Two electrons in a prolate quantum dot

Two electrons in a trap with frequencies 1.2, 1.2 and 1 have the relative Hamiltonian H = p² + ¼[1.44(x² + y²) + z²] + λ/r on ℝ³, in oscillator units, with λ = 14. E₁ ≤ E₂ ≤ … are its singlet levels that are even in z, with angular momentum 2 about that axis.

Bounds, including ρ, are rounded outwards (lower ones down, upper ones up). Gaps come from the printed numbers.

At λ = 0, the levels (i + ½) + 1.2(j + 1), with i even and j = 2, 4, …, begin with 4.1 at (0, 2), 6.1 at (2, 2), 6.5 at (0, 4), 8.1 at (4, 2), 8.5 at (2, 4), 8.9 at (0, 6), 10.1 at (6, 2), 10.5 at (4, 4), 10.9 at (2, 6) and 11.3 at (0, 8). The tangent 14/r ≥ 21/3.21 − 7r²/3.21³ takes 0.8465 off each squared trap frequency, leaving modes 0.3918 and 0.7704. So E₁ ≥ 9.049 from 6.5421 + 0.5 × 0.3918 + 3 × 0.7704 and E₂ ≥ 9.832 from 6.5421 + 2.5 × 0.3918 + 3 × 0.7704.

Trial functions are rᵏ Y(l, m = 2) exp(−0.275r²), with θ the angle from the z axis and |l| ≤ k ≤ D. H sends rᵏ to [l(l + 1) − k(k + 1)]rᵏ⁻² + λrᵏ⁻¹ + (1.1k + 1.65)rᵏ + (0.0575 − 0.11 cos²θ)rᵏ⁺², and between l = 2, 4 and 6, cos²θ has diagonal 1/7, 31/77, 5/11 and couplings √(4/147) and √(224/4719).

Levels rise with λ, and if Eₙ₊₁ ≥ ρ, a state with mean η < ρ and variance σ² proves Eₙ ≥ η − σ²/(ρ − η). So start from E₁₀ ≥ 11.3, and raise λ while the Ritz value of E₉ (D = 28) stays under that.
λ | Ritz values just below η | η − σ²/(ρ − η) | from here on
1 | 8.82, 9.28, 10.38, 10.78 | 11.1967 − (7.0×10⁻²²)/(11.3 − 11.1967) | E₉ ≥ 11.196
2.25 | 8.78, 9.21, 9.76, 10.72 | 11.1276 − (2.4×10⁻²¹)/(11.196 − 11.1276) | E₈ ≥ 11.127
3.5 | 7.91, 9.14, 9.60, 10.22 | 11.05401 − (5.82×10⁻²¹)/(11.127 − 11.05401) | E₇ ≥ 11.054
5.5 | 7.94, 8.68, 9.72, 10.21 | 10.9512 − (5.4×10⁻²⁵)/(11.054 − 10.9512) | E₆ ≥ 10.951
7.75 | 7.29, 8.64, 9.50, 10.34 | 10.8763 − (1.8×10⁻²⁴)/(10.951 − 10.8763) | E₅ ≥ 10.876
9.5 | 7.93, 9.18, 10.12 | 10.8171 − (6.9×10⁻²³)/(10.876 − 10.8171) | E₄ ≥ 10.817
11.25 | 8.54, 9.70 | 10.7143 − (2.0×10⁻²⁵)/(10.817 − 10.7143) | E₃ ≥ 10.714

At λ = 14, take ρ = 10.714. On the lowest two Ritz vectors, each negative eigenvalue μ of H − ρ against (H − ρ)² gives one of Lehmann's lower bounds ρ + 1/μ, from E₂ down. E₁'s gap is relative to its Coulomb shift 5.37.
D | functions | E₂ | E₁ | σ² for E₁ | gap | time
4 | 4 | [9.47, 10.97] | ≤ 9.489 | 0.059 | – | 7 ms
6 | 9 | [10.16, 10.53] | [9.4684, 9.4708] | 0.0019 | 0.045% | 9 ms
8 | 16 | [10.490, 10.502] | [9.470295, 9.470321] | 3.1×10⁻⁵ | 0.00048% | 10 ms
12 | 36 | [10.5013919, 10.5013943] | [9.470315631, 9.470315634] | 2.9×10⁻⁹ | 5.6×10⁻⁸% | 20 ms
For E₁ alone, ρ = 9.832 would have served too. E₁'s trial state has weights 0.9613, 0.0380, 0.0007 in l = 2, 4, 6, and under 0.0001 in each other l.